Entropy of a three-state model with anisotropic exclusions on the square lattice

Each site of the infinite square lattice is in one of the states a, b, c. Neighbours along x may not form the pairs ac, bb or cc, and neighbours along y may not form the pair bb, in either order. All allowed configurations have weight 1. Bound κ = lim Z^(1/N), where Z sums these weights on a rectangle of N sites with free boundaries. The entropy per site is ln κ.

Bounds are rounded outwards (lower ones down, upper ones up), and the gaps between them come from the printed numbers.

Let λₙ and μₙ be the growth factors of Z per row on an open strip and on a cylinder, with rows of n sites along y. Building Z column by column instead uses a matrix S that is symmetric, because the weights are mirror symmetric. Rayleigh's principle for S, with half of a strip as trial vector, gives κ^(n−m) ≥ λₙ/λₘ for odd m < n, and tr Sⁿ gives κⁿ ≤ μₙ for even n (Calkin–Wilf).

Each growth factor is the top eigenvalue of a transfer matrix T. Rows equivalent under spatial symmetry form one class. Entry (i, j) sums the weights of all rows of class j that can follow one of class i. Rows that are forbidden, or that nothing can follow, are left out.

Strip of 1, on a, b, c: T = [1 1 0; 1 0 1; 0 1 0] has the characteristic factor x³ − x² − 2x + 1, so λ₁ ≈ 1.8019.
Strip of 2, on aa, ab, ac, bc: T = [1 2 0 0; 1 1 1 1; 0 1 0 0; 0 1 0 1] has the characteristic factor x³ − 2x² − 3x + 1, so λ₂ ≈ 2.9122. Closing it changes nothing, so μ₂ = λ₂.
Strip of 3, on aaa, aab, aac, aba, abc, aca, acb, bab, bac, bcb, cac, cbc: T = [1 2 0 1 0 0 0 1 0 0 0 0; 1 1 1 1 1 0 0 0 1 0 0 0; 0 1 0 0 0 0 0 1 0 0 0 0; 1 2 0 0 0 1 2 1 0 1 0 0; 0 1 0 0 0 0 1 1 0 1 0 0; 0 0 0 1 0 0 0 0 0 0 0 0; 0 0 0 1 1 0 0 0 0 0 0 0; 1 0 2 1 2 0 0 0 0 0 1 1; 0 1 0 0 0 0 0 0 1 0 0 0; 0 0 0 1 2 0 0 0 0 0 0 1; 0 0 0 0 0 0 0 1 0 0 0 0; 0 0 0 0 0 0 0 1 0 1 0 0] maps (26, 23, 10, 28, 15, 6, 9, 24, 6, 14, 5, 8) to (124, 108, 47, 134, 70, 28, 43, 117, 29, 66, 24, 38), so 70/15 ≤ λ₃ ≤ 117/24. Numerically, λ₃ ≈ 4.7532.
Cylinder of 3, on aaa, aab, aac, abc: T = [1 3 0 0; 1 2 1 2; 0 1 0 0; 0 1 0 1] has the characteristic factor x³ − 3x² − 4x + 1, so μ₃ ≈ 3.9488.
Cylinder of 4, on aaaa, aaab, aaac, aabc, abab, abac, abcb, acac, acbc, bcbc: T = [1 4 0 0 2 0 0 0 0 0; 1 3 1 2 1 1 1 0 0 0; 0 1 0 0 1 0 0 0 0 0; 0 1 0 1 1 0 1 0 0 0; 1 2 2 4 1 0 2 1 2 1; 0 1 0 0 0 1 0 0 0 0; 0 1 0 2 1 0 2 0 1 1; 0 0 0 0 1 0 0 0 0 0; 0 0 0 0 1 0 1 0 0 0; 0 0 0 0 1 0 2 0 0 1], so μ₄ ≈ 7.3950.

Each eigenvalue lies between a Rayleigh quotient and the largest ratio (Tv)ᵢ/vᵢ of a positive vector (Collatz–Wielandt), and what follows uses those enclosures unrounded, or the exact values. The table takes the best m, and gives the least gap so far in ln κ over the entropy, Δ ≈ 0.491 per site.
n | m | κ ≥ | κ ≤ | gap/Δ | time
2 | 1 | 1.6161 | 1.7066 | 11% | <0.01 s
3 | 1 | 1.6241 | – | 10% | <0.01 s
4 | 3 | 1.6314 | 1.6491 | 2.2% | <0.01 s
5 | 3 | 1.6317 | – | 2.2% | <0.01 s
6 | 5 | 1.6322 | 1.6398 | 0.95% | 0.01 s
7 | 5 | 1.6323 | – | 0.93% | 0.01 s
8 | 7 | 1.6325 | 1.6366 | 0.51% | 0.08 s
9 | 7 | 1.6325 | – | 0.51% | 0.09 s
10 | 9 | 1.6326 | 1.6352 | 0.32% | 2 s
11 | 9 | 1.6326 | – | 0.32% | 2 s
12 | 11 | 1.6327 | 1.6344 | 0.21% | 16 s

Parity matters here: μ₃^(1/3) = 1.581 is below κ. The trial vector may also weight the states a, b, c along each side of the strip: (8, 6, 9) lifts √(λ₃/λ₁) from 1.6241 to 1.6275, and (3, 1, 11) lifts √(λ₅/λ₃) from 1.63174 to 1.63250. Strips and cylinders with rows along x give 1.631 ≤ κ ≤ 1.644 up to n = 8.

Altogether 0.4902 ≤ ln κ ≤ 0.4913. With activities exp(∓0.1) for state a, μ₁₂ gives κ ≤ 1.5500 and κ ≤ 1.7358. By convexity, with κ ≥ 1.6327, its share ρ of the sites obeys 0.519 ≤ ρ ≤ 0.613.